The saturation field of the Hubbard model on the ruby lattice

Spin-½ electrons move on an infinite two-dimensional lattice with sites A, B, C, D, E and F in each cell. Each cell's bonds, with the far end's cell offset in brackets, are of two types:
  α: A–B, A–F, B–C, C–D, D–E, E–F
  β: A–C(1,0), F–D(1,0), A–E(0,1), B–D(0,1), E–C(1,−1), F–B(1,−1)
Each site has four bonds.

  H = −Σ_bonds t T_ij + Σ_sites U d_i,

with T_ij = Σ_σ (c†_iσ c_jσ + h.c.), n_i = n_i↑ + n_i↓ and d_i = n_i↑ n_i↓. Here t = 1 and U = 8. There is n = 1 electron per site. A field adds −ω times the total Sᶻ. What is the least ω = ω_c at which the state with all spins up is a ground state?

Bounds are rounded outwards (lower ones down, upper ones up), and Lanczos's values of Δ up; a tiny safety margin can shift even round values. Percentages come from the printed bounds.

A lower bound on ω_c. The polarized state cannot hop, and is an eigenstate of H with energy 0 per site. If one flipped spin changes H by Δ, a dilute gas of them wins for ω < −Δ. Apply −2 S⁻_A + 3 S⁻_B − 2 S⁻_C + 2 S⁻_D − 3 S⁻_E + 2 S⁻_F, summed over the cells R with phase exp(ik·R) at k = (0, π). Lanczos's recursion from this state has the diagonal elements 0, 8, 27608/3453, ≈8.0090, ≈7.9569 and squared couplings 232/17, 6906/493, ≈11.730, ≈12.684. Numbers marked ≈ are rounded from exact fractions, which the later steps use. Two vectors give Δ = 4 − √(16 + 232/17) ≤ −1.4449, and further ones −1.6619, −1.6963 and −1.7026.
A larger basis has every configuration, up to translation, that H reaches in a few steps from a flip within one site. With 150 of them, the lowest Δ is about −1.521 at k = (0, 0), −1.626 at (0, π/2), −1.699 at (0, π), −1.653 at (π/3, −π/3), −1.739 at (2π/3, −2π/3), −1.665 at (2π/3, 2π/3) and −1.717 at (π, π/2). At k = (2π/3, −2π/3) the proved bounds are:
steps | configurations | ω_c is at least
1 | 30 | 1.4960
2 | 78 | 1.7126
3 | 150 | 1.7390
4 | 246 | 1.7433
6 | 510 | 1.7440
Going on to 870 configurations adds nothing at this precision.
The flip can also fall apart. A hole at k = (2π/3, −2π/3) changes H by at most −2.9999, and a distant down electron at k = (0, 0) by at most 4.0000, which together prove nothing.

An upper bound. Spread the terms of one cell of H − ωSᶻ − μ Σ n_i over equivalent places in a cluster operator h, or in several (I, II, …). The whole is then a positive sum of symmetric copies of these, so if all spins up is lowest in each, it is an exact ground state. The table has the least ω for which this was proved, with each type of term's total shared equally and with the shares optimized. In equal sharing, each of several clusters counts once for every symmetric copy that it has per cell. All sites are equivalent. Sites are named by position, so B10 is site B of cell (1,0).
row | sites | bonds | equal weights | optimized | excess over 1.744 | seconds
(a) | A00 E01; A00 B00 | 1β; 1α | 4.945 | 4.945 | 184% | <0.1
(b) | A00 B00 D01 | 1α 1β | 4.759 | 4.001 | 129% | 0.1
(c) | A00 B00 D01 E01 | 2α 2β | 3.613 | 3.613 | 107% | <0.1
(d) | A00 B00 E01 C10 | 1α 3β | 5.369 | 3.005 | 72% | 0.1
(e) | A00 B00 D01 E01 C10 | 2α 4β | 3.524 | 2.756 | 58% | 0.3
(f) | A00 B00 F00 E01 C10 | 2α 3β | 4.507 | 2.551 | 46% | 0.3
(g) | A01 F01 E02 B10 C11 D11 | 2α 6β | 4.088 | 2.582 | 48% | 0.6
(h) | A00 B00 F00 D01 E01 C10 | 3α 4β | 3.650 | 2.411 | 38% | 1
(i) | A00 B00 F00 D01 E01 C10 D10 | 4α 5β | 3.177 | 2.307 | 32% | 3
(j) | A00 B00 F00 D01 E01 F01 C10 | 4α 4β | 3.860 | 2.271 | 30% | 3

Row (a), with sites numbered from 1 as listed, has bonds β 12 in I and α 12 in II. At ω = 4.95 and μ = 1.53, take
  h on I = −6 T_12 + 24(d_1 + d_2)/2 − 4.59(n_1 + n_2)/2 − 14.85(Sᶻ_1 + Sᶻ_2)/2.
  h on II = −6 T_12 + 24(d_1 + d_2)/2 − 4.59(n_1 + n_2)/2 − 14.85(Sᶻ_1 + Sᶻ_2)/2.
All spins up has −12.015 and −12.015. With Sᶻ lower by ½, 1, 3/2, … the lowest levels exceed that by about 0.008, 0.009, 7.43, 14.85 on I; 0.008, 0.009, 7.43, 14.85 on II. So ω_c ≤ 4.95. The table's 4.945 has a separate certificate, not shown, with less rounded coefficients.

Row (b) has bonds α 12, β 23. At ω = 4.01 and μ = 2.902, take
  h = −6 T_12 − 6 T_23 + 5.998 d_1 + 35.997 d_2 + 6.005 d_3 − 0.803 n_1 − 15.802 n_2 − 0.807 n_3 − 6.02 Sᶻ_1 − 12.02 Sᶻ_2 − 6.02 Sᶻ_3.
All spins up has −29.442. The levels exceed that by about 0.45, 0.02, 2.31, 5.28, 17.46, 24.06. So ω_c ≤ 4.01. The table's 4.001 has a separate certificate.

Row (f) has bonds α 12 13, β 14 15 45. At ω = 2.56 and μ = 3.745, take
  h = −6(T_12 + T_13)/2 − 4.591(T_14 + T_15)/2 − 1.409 T_45 + 31.771 d_1 + 7.487(d_2 + d_3)/2 + 8.742(d_4 + d_5)/2 − 15.403 n_1 − 4.217(n_2 + n_3)/2 − 2.85(n_4 + n_5)/2 − 6.785 Sᶻ_1 − 4.512(Sᶻ_2 + Sᶻ_3)/2 − 4.063(Sᶻ_4 + Sᶻ_5)/2.
All spins up has −30.15. The levels exceed that by about 1.03, 0.01, 0.39, 0.54, 2.29, 2.31, 4.22, 5.37, 13.90, 15.36. So ω_c ≤ 2.56. The table's 2.551 has a separate certificate.

Row (h) has bonds α 12 13 45, β 15 16 24 56. At ω = 2.42 and μ = 3.724, take
  h = −2.725 T_12 − 2.498 T_13 − 0.777 T_45 − 2.315 T_15 − 2.034 T_16 − 0.161 T_24 − 1.49 T_56 + 27.764 d_1 + 4.266 d_2 + 2.872 d_3 − 0.241 d_4 + 9.104 d_5 + 4.235 d_6 − 13.318 n_1 − 2.229 n_2 − 1.544 n_3 + 0.053 n_4 − 3.934 n_5 − 1.372 n_6 − 5.833 Sᶻ_1 − 2.067 Sᶻ_2 − 1.817 Sᶻ_3 − 0.679 Sᶻ_4 − 2.44 Sᶻ_5 − 1.684 Sᶻ_6.
All spins up has −29.604. The levels exceed that by about 0.005, 0.009, 0.01, 0.23, 0.75, 1.19, 2.25, 2.71, 4.97, 5.83, 13.39, 14.52. So ω_c ≤ 2.42. The table's 2.411 has a separate certificate.

Row (j) is best, and equal weights reach only 3.177. Result: 1.744 ≤ ω_c ≤ 2.271. So no larger complex can lie more than 0.527 per flip below the best of the trial states. The upper bound comes from row (j), by a separate certificate that is not shown.